Casimir bounds for Fe₁₂ as a hexagonal prism

All 12 sites are Fe³⁺ (s = 5/2). H = Σ J Sᵢ·Sⱼ over 18 bonds (model values, cm⁻¹):
J = 60 on 1–2, 2–3, 4–5, 5–6, 7–8, 8–9
J = 20 on 1–6, 1–7, 3–4, 3–9, 4–10, 5–11, 6–12, 7–12, 9–10, 10–11, 11–12
J = 10 on 2–8
Bound E₀, the lowest of its 2.2×10⁹ energies, by splitting H into solvable pieces.

Bounds, including those in the coupled state's steps, are rounded outwards (lower ones down, upper ones up). Gaps, the slack and its shares come from the printed numbers.

If H is a sum of pieces, E₀ is at least the sum of their lowest eigenvalues. S(A) sums the spins on the sites A, so S(A)² = Σ s(s+1) + 2Σ Sᵢ·Sⱼ. Two such spins of sizes a and b, coupled to c (written a ⊗ b → c), have S(A)·S(B) = [c(c+1) − a(a+1) − b(b+1)]/2. Images are under (1 3)(4 6)(7 9)(10 12).

Minimizing each bond, E₀ ≥ −6×60×(5/2)×(5/2 + 1) − 11×20×(5/2)×(5/2 + 1) − 10×(5/2)×(5/2 + 1) = −5162.5. That would need S₁·S(2,6,7) = −3×8.75 = −26.25, below its minimum −21.25.

A star is a site with some of its neighbours. A linear program shares the couplings among stars:
  20 S₄·S(3,5,10) ≥ −20×(5/2)×(15/2 + 1) = −425; likewise S₆·S(1,5,12)
  20 S₇·S(1,8,12) ≥ −20×(5/2)×(15/2 + 1) = −425; likewise S₉·S(3,8,10)
  10 S₈·S(2,7,9) ≥ −10×(5/2)×(15/2 + 1) = −212.5
  20 S₁₁·S(5,10,12) ≥ −20×(5/2)×(15/2 + 1) = −425
  60 S₂·S(1,3) ≥ −60×(5/2)×(5 + 1) = −900
  40 S₅·S(4,6) ≥ −40×(5/2)×(5 + 1) = −600
  30 S₈·S(7,9) ≥ −30×(5/2)×(5 + 1) = −450
Pairs in several pieces get their full J: 40 + 20 = 60 on 4–5; 30 + 20 + 10 = 60 on 7–8 (and pairs equivalent by symmetry). So E₀ ≥ −2×425 − 2×425 − 212.5 − 425 − 900 − 600 − 450 = −4287.5. Bicliques such as S(1,8)·S(2,7) gain nothing.

Any state's mean energy bounds E₀ from above. A collinear state with 2, 4, 6, 7, 9, 11 down satisfies every bond and gives −6×375 − 11×125 − 62.5 = −3687.5. In a coupled state Sᵢ acts as gᵢS(A) (projection theorem), with g = 1 at first. Joining A to B adds the energy K times the product S(A)·S(B), where K = Σ J gᵢgⱼ over the bonds between them:
  Align S(1,3) to 5: g = 1/2.
  Align S(4,6,11) to 15/2: g = 1/3.
  Align S(7,9) to 5: g = 1/2.
  Align S(10,12) to 5: g = 1/2.
  S(1,3) with S₂, 5 ⊗ 5/2 → 5/2: product (8.75 − 30 − 8.75)/2 = −15, K = 2×60×(1/2) = 60, energy −900; g scales by (30 − 15)/8.75 = 12/7 and −5/7.
  S(7,9) with S₈, 5 ⊗ 5/2 → 5/2: product (8.75 − 30 − 8.75)/2 = −15, K = 2×60×(1/2) = 60, energy −900; g scales by (30 − 15)/8.75 = 12/7 and −5/7.
  S(4,6,11) with S₅, 15/2 ⊗ 5/2 → 5: product (30 − 63.75 − 8.75)/2 = −21.25, K = 2×60×(1/3) + 20×(1/3) = 140/3, energy −2975/3; g scales by (63.75 − 21.25)/30 = 17/12 and −5/12.
  S(1,2,3) with S(10,12), 5/2 ⊗ 5 → 15/2: product (63.75 − 8.75 − 30)/2 = 12.5, K = 0, energy 0; g scales by (8.75 + 12.5)/63.75 = 1/3 and 2/3.
  S(4,5,6,11) with S(7,8,9), 5 ⊗ 5/2 → 15/2: product (63.75 − 30 − 8.75)/2 = 12.5, K = 0, energy 0; g scales by (30 + 12.5)/63.75 = 2/3 and 1/3.
  S(1,2,3,10,12) with S(4…9,11), 15/2 ⊗ 15/2 → 0: product (0 − 63.75 − 63.75)/2 = −63.75, K = 2×20×(2/7)×(17/54) + 2×20×(2/7)×(2/7) + 10×(−5/21)×(−5/21) + 4×20×(17/54)×(1/3) + 2×20×(2/7)×(1/3) > 19.6346, energy < −1251.70.
So E₀ ≤ −2×900 − 2975/3 − 1251.70 < −4043.3, with S = 0.

method | certified E₀ | relative gap to −4144.8
18 bonds | ≥ −5162.5 | 25%
+ 48 stars | ≥ −4287.5 | 3.4%
+ 6 bicliques | ≥ −4287.5 | 3.4%
+ mixtures of S(A)², S(B)², S(A)·S(B) on pairs, ≤ 6 connected sites, stars or bicliques (0.3 s) | ≥ −4287.5 | 3.4%
SDP, ⟨O†O⟩ ≥ 0 for O linear in the spins (38 moments, <0.1 s) | ≥ −5162.6 | 25%
SDP, O quadratic (1185 moments, 1 s) | ≥ −4151.1 | 0.15%
collinear | ≤ −3687.5 | 11%
coupled | ≤ −4043.3 | 2.4%
matrix-product state (80 multiplets kept, S = 0, 1 s) | ≤ −4144.8 | 0

Uncertified ⟨Sᵢ·Sⱼ⟩, averaged over images, in the matrix-product state (coupled state in brackets): −7.35 (−7.50) on 1–2, −6.36 (−5.73) on 1–6, −6.42 (−5.20) on 1–7, −5.60 (−3.61) on 2–8, −7.26 (−7.08) on 4–5, −6.76 (−6.69) on 4–10, −6.32 (−7.08) on 5–11, −7.33 (−7.50) on 7–8, −6.58 (−6.07) on 7–12, −7.12 (−6.69) on 10–11. The last split's slack, −4144.8 + 4287.5 = 142.7, divides among its pieces by how far their means in that state (from unrounded correlations) exceed their minima:
piece | mean | minimum | share with images
20 S₇·S(1,8,12) | −406.8 | −425 | 26%
20 S₄·S(3,5,10) | −407.5 | −425 | 25%
40 S₅·S(4,6) | −580.4 | −600 | 14%
60 S₂·S(1,3) | −882 | −900 | 13%
20 S₁₁·S(5,10,12) | −411.4 | −425 | 10%
30 S₈·S(7,9) | −440.0 | −450 | 7%
10 S₈·S(2,7,9) | −202.6 | −212.5 | 7%
Rounding makes the shares total 102%.